Barta bounds for the 3dδ level of BLi⁷⁺ at R = 3

An electron in ℝ³ has H = −½Δ − 5/r_A − 3/r_B in atomic units, with A and B fixed 3 apart. With ξ = (r_A+r_B)/3 and η = (r_B−r_A)/3, 3dδ is ρ²e^(2iφ)f(ξ)g(η), in cylindrical ρ and φ, where f has no node and g has no node. We enclose its energy E without any integral.

Bounds are rounded outwards (lower ones down, upper ones up). Gaps come from the printed bounds.

The atomic ψ = ρ²e^(2iφ)exp(−(5/3)r_A) has Hψ/ψ = −25/18 − 3/r_B, which has no floor. With both cusps, ρ²e^(2iφ)exp(−(5/3)r_A − r_B) has Hψ/ψ = −17/9 − (5/3)cos θ, where AB subtends θ at the electron, so −32/9 ≤ E ≤ −2/9.

For E = −(2/9)p², 2r_Ar_B(H−E) acts on fg as the sum of
X = −(ξ²−1)∂² − 6ξ∂ + p²(ξ²−1) − 24ξ and Y = −(1−η²)∂² + 6η∂ + p²(1−η²) − 6η.
X's lowest eigenvalue α and Y's lowest β grow with p and cancel at 3dδ, so α + β ≥ 0 at some p proves E ≥ −(2/9)p². By Barta's inequality they lie within the ranges of Xf/f and Yg/g for positive trial functions.

From below, take p = 3.27, t = (ξ−1)/(ξ+1) in [0,1), and f = (ξ+1)^(0.67) e^(−3.27ξ)h(t). Then Xf/f has the term (6.54×3.67 − 24)ξ ≥ 0.0018, and the rest is −6.392 − 1.789t − [t(1−t)²h″ + (3 − 13.74t − 2.34t²)h′]/h. Put h = exp(∫v dt) with v = 0.12. That makes the rest
−6.752 − 0.155t + 0.310t² − 0.014t³,
whose turning and end values are −6.752 at t = 0, −6.771 at 0.25 and −6.611 at 1. Adding the ξ term's 0.0018, α ≥ −6.77.
Put g = exp(∫v dη) with v = 1.19 + 1.35η. Then Yg/g = 10.693 − 6η − 10.693η² − (1−η²)(2.766 + 3.213η + 1.823η²) + 6η(1.19 + 1.35η)
= 7.927 − 2.073η − 1.649η² + 3.213η³ + 1.823η⁴,
whose turning and end values are 6.960 at η = −1, 8.340 at −0.36, 6.987 at 0.53 and 9.240 at 1. So β ≥ 6.96, α + β ≥ 0.19, and E ≥ −(2/9)(3.27)² ≥ −2.377. Here and below, coefficients are shown rounded, but each step and value uses the exact ones.

From above, take p = 3.2, and f = (ξ+1)^(0.75) e^(−3.2ξ)h(t). Then Xf/f has the term (6.4×3.75 − 24)ξ = 0, and the rest is −7.05 − 2.0625t − [t(1−t)²h″ + (3 − 13.3t − 2.5t²)h′]/h. Put h = exp(∫v dt) with v = 0.1. That makes the rest
−7.35 − 0.7425t + 0.27t² − 0.01t³,
which runs from −7.3500 at t = 0 to −7.8325 at 1. So α ≤ −7.350.
Put g = exp(∫v dη) with v = 1.6 + 0.6η. Then Yg/g = 10.24 − 6η − 10.24η² − (1−η²)(3.16 + 1.92η + 0.36η²) + 6η(1.6 + 0.6η)
= 7.08 + 1.68η − 3.84η² + 1.92η³ + 0.36η⁴,
whose turning and end values are 0.0000 at η = −1, 7.2937 at 0.28, 7.0967 at 0.81 and 7.2000 at 1. So β ≤ 7.294, α + β ≤ −0.056, and E ≤ −(2/9)(3.2)² ≤ −2.275.

At p = 3.27, α's floor −6.77 becomes −8.18 without the coefficient 0.12. At p = 3.27, β's floor 6.96 becomes 2.10 without the coefficient 1.19 and −1.14 without the coefficient 1.35. Without (ξ+1)^(0.67), Xf/f would fall like −4.38ξ and give no bound.

Tuning p and the polynomials in the two exponents, of the listed degrees in t and η, gives these bounds on E. It starts from a fit to the finite-difference results below. The slack is how far the floors lie under α and β at the true p.
degrees | lower | upper | gap/(−E) | slack under α, β | time
0, 0 | −5.05 | −1.91 | 136% | 2, 13 | 3 ms
0, 1 | −3.56 | −2.21 | 58% | 2, 7 | 30 ms
1, 2 | −2.355 | −2.291 | 2.8% | 0.003, 0.4 | 60 ms
1, 3 | −2.317 | −2.306 | 0.48% | 0.003, 0.04 | 60 ms
2, 4 | −2.3137 | −2.3118 | 0.082% | 0.0003, 0.005 | 60 ms
3, 6 | −2.313232 | −2.313158 | 0.0032% | 1×10⁻⁶, 0.0005 | 90 ms
4, 8 | −2.313196 | −2.313180 | 0.00069% | <10⁻⁶, 8×10⁻⁵ | 0.1 s

Finite differences, uncertified, give E ≈ −2.31319 and α = −β ≈ −7.219. At degree 2, the best Yg/g touches its floor at −1.00 (weight 0.07) and 0.53 (weight 0.93), the weights being the Lagrange multipliers of the search for the highest floor. As a distribution these have ⟨η⟩ = 0.42 and ⟨η²⟩ = 0.33, against the true 0.41 and 0.28.